Ground state of 18 particles with the inverse-cube repulsion 1/r³ in a 2D harmonic trap

18 identical classical particles move in 2 dimensions, each with the energy U = ρ²/2 at distance ρ from the centre. Each of the 153 pairs adds v = 1/r³, with r the straight-line distance. Enclose the lowest energy E₀ over all configurations.

Bounds, including the cost of any other n, are rounded outwards (lower ones down, upper ones up). Gaps come from the printed bounds, and shares of the gap are rounded so that they add up.

The tangent in r² at r = 2.23 gives v ≥ 0.22543 − 0.0272r² (rounded outwards). As Σ_pairs r² ≤ 18 Σρ², each particle is left with U − 0.4896ρ² ≥ 0, and E₀ ≥ 34.4. A regular 18-gon at ρ = 2.45 has the distances 0.851, 1.676, 2.45, 3.15, 3.754, 4.244, 4.604, 4.826, 4.9. Unrounded, they give v = 1.623, 0.2124, 0.06800, 0.03200, 0.01891, 0.01309, 0.01024, 0.008899, 0.008500, with U = 3.00125, so E₀ ≤ 89.9.

The best of 600 numerical descents (one mirror line), with its particles grouped by ρ, and with distances and energies from the unrounded positions:
particles | ρ | azimuths φ (°) | nearest r | ΣU | Σv within
1 | 2×10⁻⁵ | – | 1.203 | 2×10⁻¹⁰ | 0
6 | 1.2 to 1.23 | 32 94 154 212 270 330 | 1.18 to 1.21 | 4.447 | 4.188
11 | 2.23 to 2.48 | 0 32 64 96 129 162 195 229 262 295 328 | 1.24 to 1.32 | 30.984 | 5.640
Pairs between rows add 3.326 (1 with 2), 0.833 (1 with 3), 9.634 (2 with 3). The total, verified and rounded up, gives E₀ ≤ 59.053.

Let K(x, x′) = Σ_m K_m(ρ, ρ′) cos m(φ − φ′). If each K_m is a positive semidefinite form in a few functions of ρ, then Σ_ij K, with i = j included, is a sum of squares. Subtracting it and sharing the one-body terms among the pairs gives E₀ ≥ 153 min [v − 2K(x, x′) + W(x) + W(x′)] with W = [U − K(x, x)]/17. With functions adapted to the trial configuration above, a semidefinite program picks K at sampled positions, and the minimum is then bounded rigorously on small cells, and far out by the growth of U. Its dual, the relaxed optimum, is a pair distribution that no configuration need have. The table gives its (uncertified) particle count and mean ρ in zones cut midway between the rows above. Gaps are relative to 18a|v′(a)| = 27.6, with a = 1.25 the median nearest distance.
functions for m = 0, 1, … | relaxed optimum | lower bound | gap | seconds
3 2 1 1 | 0.3 at 0.25, 13.65 at 1.34, 4.05 at 2.48 | 45.3 | 50% | 4.2
4 3 2 2 1 1 | 1.15 at 0.09, 3.81 at 1.04, 13.04 at 2.04 | 53.21 | 21% | 4.5
5 4 3 3 2 2 2 1 1 1 | 1.03 at 0.39, 6.1 at 1.17, 10.87 at 2.3 | 57.49 | 5.7% | 5.5
7 6 5 5 4 4 3 3 2 2 2 1 1 1 | 1.02 at 0.04, 6.22 at 1.24, 10.76 at 2.38 | 58.911 | 0.51% | 9.1
9 8 7 7 6 6 5 5 5 4 4 3 3 2 2 2 2 1 1 1 | 1 at 0.01, 5.98 at 1.22, 11.02 at 2.37 | 58.974 | 0.29% | 15

A harmonic costs nothing on a thin ring where its own sum vanishes. On the trial's largest row, the unrounded angles give Σ_ij cos m(φ − φ′) = 0.02, 0.0002, 9×10⁻⁵, 0.003, 0.05, 0.06, 0.004, 0.0003, 0.02, 1.56, 116.56, 2.42, 8×10⁻⁷, 0.01 for m = 1 to 14. Of the best kernel's gap of 0.079 (with shares from unrounded values), 15% is the trial's Σ_ij K, led by m = 1 (5%), m = 5 (4%) and m = 6 (4%). Passing from sampled positions to whole cells loses 51%, and the rest is pairs above the minimum.

The number n of particles with ρ < 0.625 is 1 in the trial and 1 in the best kernel's relaxed optimum. Once n is fixed, pairs with two, one or no particles there can have separate minima. For n = 1 a new kernel gives 17 × 0.385516 + 136 × 0.385445 ≥ 58.974. One more kernel is made for n = 0 and one for n = 2 to 18 together (42 s in all), and each n takes the best bound from any kernel, the earlier ones included:
n | E, at least
0 | 59.369
1 | 58.974
2 | 59.261
3 | 59.569
4 to 18 | 59.865
Every ground state thus has n = 1, and any other n costs at least 0.2 more. In all, 58.974 ≤ E₀ ≤ 59.053, a gap of 0.29% against the tangent's 89%.